Counting the vibrational levels of ⁸⁷Rb⁺–²⁰Ne

Let ρ = r/(3.1 Å) > 0 be the scaled separation in ⁸⁷Rb⁺–²⁰Ne, and u = 1/ρ. Without rotation, in cm⁻¹,

H = −B d²/dρ² + V, B = 0.1079, V = −389u⁴ + 975u⁶ − 2868u⁸ + 2822u¹⁰ − 922u¹² + 128u¹⁴.

B belongs to the reduced mass 16.25 daltons. V was fitted to counterpoise-corrected CCSD(T) energies in a diffuse triple-zeta basis from 2.8 to 6.4 Å (rms error 0.2% of the depth), so its coefficients are not the true long-range constants. The rounded numbers define H, whose continuum starts at 0.

Bound the number N of negative eigenvalues, and the scattering length of this model. All claims are about this model, not about experiment.

Bounds on the scattering length, and figures marked "at least" or "at most", are rounded outwards (lower ones down, upper ones up).

The substitution ψ(ρ) = ρφ(u) turns ⟨H⟩/B into ∫(φ′² + qφ²)du, where bound states have φ(0) = 0, and

q = V/(Bu⁴) ≈ −3605 + 9036u² − 26580u⁴ + 26150u⁶ − 8545u⁸ + 1186u¹⁰.

The long tail is now a finite well, since q ≥ 0 beyond u ≈ 1.11808. Bargmann's bound is the integral of u|q| over that well, about 2253.42 − 3530.28 + 8654.38 − 7983.96 + 2608.71 − 377.28 = 1624.99, so N ≤ 1624.

The curve Au⁶ − Cu⁴ is solvable at zero energy, by u·exp(−√(A/B)u²/2) times Laguerre polynomials, and gains a level each time C/√(AB) passes 3, 7, 11, …. It lies under V for A = 350 and C = 622.3, as 233.3 + 625u² − 2868u⁴ + 2822u⁶ − 922u⁸ + 128u¹⁰ ≥ 0. Then C/√(AB) = 101.26, so N ≤ 25.

By Sturm's oscillation theorem, N is the number of nodes of the solution of φ″ = qφ that decays into the repulsive wall; it need not vanish at u = 0. Enclose q between staircases and integrate from a point beyond which q ≥ 0. The higher staircase, started with φ = 0, raises H and can only lose nodes. The lower one, started with φ′ = 0, can only gain them. On 5 steps of 0.23, with the phase 0.23√(−q) of each step in units of π:

u | q at most | phase | nodes so far | q at least | phase | nodes so far
1.15 to 0.92 | 1020 | – | 0 | −3020 | 4.02 | 4
0.92 to 0.69 | −2910 | 3.95 | 4 | −3190 | 4.13 | 8
0.69 to 0.46 | −2630 | 3.75 | 8 | −2920 | 3.96 | 12
0.46 to 0.23 | −2650 | 3.77 | 11 | −3200 | 4.14 | 16
0.23 to 0 | −3190 | 4.13 | 15 | −3610 | 4.40 | 21

These staircases give 15 ≤ N ≤ 21. Once the two counts agree, no level crosses zero between the staircases, and the scattering length −3.1φ′(0)/φ(0) Å lies between theirs. Starting from u = 1.3:

steps | N | scattering length (Å) | time
16 | 18 to 19 | no bound | 50 ms
64 | 18 to 19 | no bound | 200 ms
256 | 18 to 19 | no bound | 10 ms
1024 | 19 | [1894, 36172] | 60 ms
4096 | 19 | [2958, 4619] | 200 ms
16384 | 19 | [3421, 3815] | 900 ms
65536 | 19 | [3558, 3657] | 3.7 s

So ⁸⁷Rb⁺–²⁰Ne has exactly 19 vibrational levels in this model. Bargmann's integral is 85.5 times that, and the solvable curve has 6 too many. The semiclassical count, the integer part of ∫√(−q)du/π + 1/4 = 19.017, is right. Gribakin and Flambaum's estimate of the length is −186.134 tan 18.5170816π = 3465.2 Å, which is too low by at least 92 Å. Some other isotopes, with 65536 steps:

pair | B | semiclassical | N | scattering length (Å)
⁸⁵Rb⁺–²⁰Ne | 0.1084 | 18.97 | 18 | [−2210, −2172]
⁸⁵Rb⁺–²¹Ne | 0.1042 | 19.35 | 19 | [98.82, 99.18]
⁸⁷Rb⁺–²¹Ne | 0.1037 | 19.39 | 19 | [66.40, 66.71]
⁸⁵Rb⁺–²²Ne | 0.1004 | 19.71 | 19 | [−144.91, −144.47]
⁸⁷Rb⁺–²²Ne | 0.09995 | 19.75 | 19 | [−191.92, −191.36]

Gaps and ratios use the printed bounds unless stated. Intermediate decimals and uncertified values are each rounded from full precision.